²⁴Na in the p1/2–s1/2–d5/2 shell model with pairing and quadrupole forces

²⁴Na is modelled as five protons and seven neutrons outside an inert ¹²C core, in the finite basis of the orbits 0p1/2, 1s1/2 and 0d5/2 at ε = 0, 3.1 and 3.9 MeV. They interact only through isovector pairing of time-reversed states, with G = 1 MeV (so that a J = 0 pair in one orbit gains (j + ½)G), and the force −0.2 MeV·(r₁r₂/b²)² P₂(cos θ₁₂) between distinct nucleons, for oscillator orbitals of length b. Bound the ground-state energy E, the lowest of 3,780 levels.

After allowing for any numerical error, bounds are rounded outwards (lower ones down, upper ones up). Gaps come from the printed numbers, and each set of other percentages is rounded to sum to 100%, counting any unlisted rest.

Diagonal elements of the interaction V, in MeV:
p1/2–p1/2, J = 0, 1: −1.00, 0
p1/2–s1/2, J = 0, 1: 0, 0 (T = 0) and 0, 0 (T = 1)
p1/2–d5/2, J = 2, 3: 0, 0 (T = 0) and 0, 0 (T = 1)
s1/2–s1/2, J = 0, 1: −1.00, 0
s1/2–d5/2, J = 2, 3: 0.08, −0.40 (T = 0) and −0.08, 0.40 (T = 1)
d5/2–d5/2, J = 0…5: −3.56, −0.37, −0.06, 0.23, 0.28, −0.20
Between J = 0 pairs in p1/2, s1/2, d5/2, V ≈ [−1.00, −1.00, −1.73; −1.00, −1.00, −2.42; −1.73, −2.42, −3.56].

Average over all determinants of protons (p1/2)² (s1/2)² (d5/2)¹, neutrons (p1/2)² (s1/2)² (d5/2)³. Pair counts times means of the unrounded V, isospin 0 then 1, are 3·0 + 3·(−1.000) for p1/2–p1/2, 3·0 + 3·(−1.000) for s1/2–s1/2, 4·(−0.200) + 12·0.200 for s1/2–d5/2 and 1.75·(−0.080) + 4.25·(−0.088) for d5/2–d5/2, with a mean of 0 for the other 32 pairs. With Σε = 28, this centroid gives E ≤ 23.09.

H is the sum over 66 pairs of V + (ε₁ + ε₂)/11, whose lowest eigenvalues, with their (J, T), are at least −5.286 (0⁺, 1), −0.097 (3⁺, 0), −0.071 (0⁺, 1), −0.034 (1⁺, 0), −0.001 (1⁺, 0) and 0.200 (2⁺, 1). So E ≥ 66·(−5.286) ≥ −348.88. By Yang's bound one pair state holds at most 12·10/(2·20) = 3 pairs, so filling the multiplets gives E ≥ 9·(−5.286) + 21·(−0.097) + 9·(−0.071) + 9·(−0.034) + 9·(−0.001) + 9·0.200 ≥ −48.77.

Minimizing ⟨H⟩ over two-body density matrices that obey necessary conditions gives a lower bound. Coupled to good angular momentum, the matrix has 30 entries, with ⟨T²⟩ ≥ 2. D, Q and G require ⟨O†O⟩ ≥ 0 for O = aa, a†a† and a†a, and T1 and T2 require ⟨O†O + OO†⟩ ≥ 0 for a†a†a† and a†a†a, in blocks labelled by the rank, parity and isospin of O. Where a row's optimum clearly violates a block not yet imposed, one is named. The last row gives up isospin averaging, to fix exactly Z = 5 valence protons.
conditions | blocks, largest size | E ≥ | gap | violated eigenvalue | time
D | 16, 3 | −348.82 | 3973% | G(1⁺, 0): −6.7 | 10 ms
DQ | 32, 3 | −132.54 | 1605% | G(1⁺, 0): −2.8 | 30 ms
DG | 36, 3 | 6.51 | 82% | Q(1⁺, 0): −0.084 | 30 ms
DQG | 52, 3 | 6.68 | 80% | T2(5/2⁺, 1/2): −0.22 | 40 ms
+T1 | 75, 8 | 8.73 | 57% | T2(3/2⁺, 1/2): −0.094 | 70 ms
+T2 | 102, 24 | 10.25 | 41% | – | 0.2 s
+sharp Z | 110, 48 | 10.46 | 38% | – | 1 s
From above, Hartree–Fock (0.3 s) gives 20.58 and diagonalization in the better parity sector (1,880 states, 0.1 s) gives 13.96. So 10.46 ≤ E ≤ 13.96 MeV, with the lower bound from the +sharp Z row, whose own certificate isn't printed. Gaps to that upper bound are shares of 9.13 MeV, the trial state's gain below the centroid.

In the trial state, the DQG certificate's squares make up its gap of 7.28 MeV (T² 43%, G 40%, Q 12%, D 5%). Of its 20 G blocks, these matter most. Listed, from unrounded values, are the lowest eigenvalue at the DQ optimum, the MeV lost if the block is dropped, its squares' value in the trial state, and the main transitions in its leading square.
block | eigenvalue | loss | value | transitions
(3⁺, 0) | −2.72 | 8.9 | 0.10 | 45% d5/2→s1/2, 32% s1/2→d5/2, 23% d5/2→d5/2
(1⁺, 0) | −2.76 | 6.6 | 0.02 | 98% d5/2→d5/2
(2⁺, 0) | −2.72 | 1.6 | 0.05 | 55% d5/2→s1/2, 45% s1/2→d5/2
(5⁺, 0) | −2.69 | 1.1 | 0.04 | 100% d5/2→d5/2
(3⁻, 0) | −1.77 | 0.72 | 0.01 | 92% d5/2→p1/2, 8% p1/2→d5/2
(1⁺, 1) | −0.61 | 0.67 | 0.92 | 63% d5/2→d5/2, 37% s1/2→s1/2
(3⁺, 1) | −0.60 | 0.51 | 1.68 | 43% d5/2→s1/2, 32% s1/2→d5/2, 25% d5/2→d5/2
(2⁻, 0) | −1.77 | 0.49 | 0.01 | 92% d5/2→p1/2, 8% p1/2→d5/2

The orbits' occupations (uncertified), and the number of pairs in the fullest J = 0 isotriplet, with I the total spin:
optimum | p1/2 | s1/2 | d5/2 | pairs | ⟨I²⟩
DQ | 3.21 | 2.16 | 6.63 | 28.45 | −293.8
DQG | 3.84 | 2.28 | 5.88 | 3.65 | 0.0
+T1 | 3.62 | 2.55 | 5.82 | 3.68 | 0.0
+T2 | 3.80 | 2.63 | 5.57 | 3.54 | 0.2
Hartree–Fock | 4.00 | 3.18 | 4.82 | 3.00 | 27.7
diagonalization | 3.77 | 2.42 | 5.81 | 3.27 | 0

With ⟨H⟩ ≤ 13.96 added, the last rung proves that the lowest state has, on average, 2.60 to 4.00 nucleons in p1/2, 0.51 to 3.89 in s1/2 and 4.30 to 7.85 in d5/2. So s1/2 holds at least 0.11 fewer than the 4 of simple filling.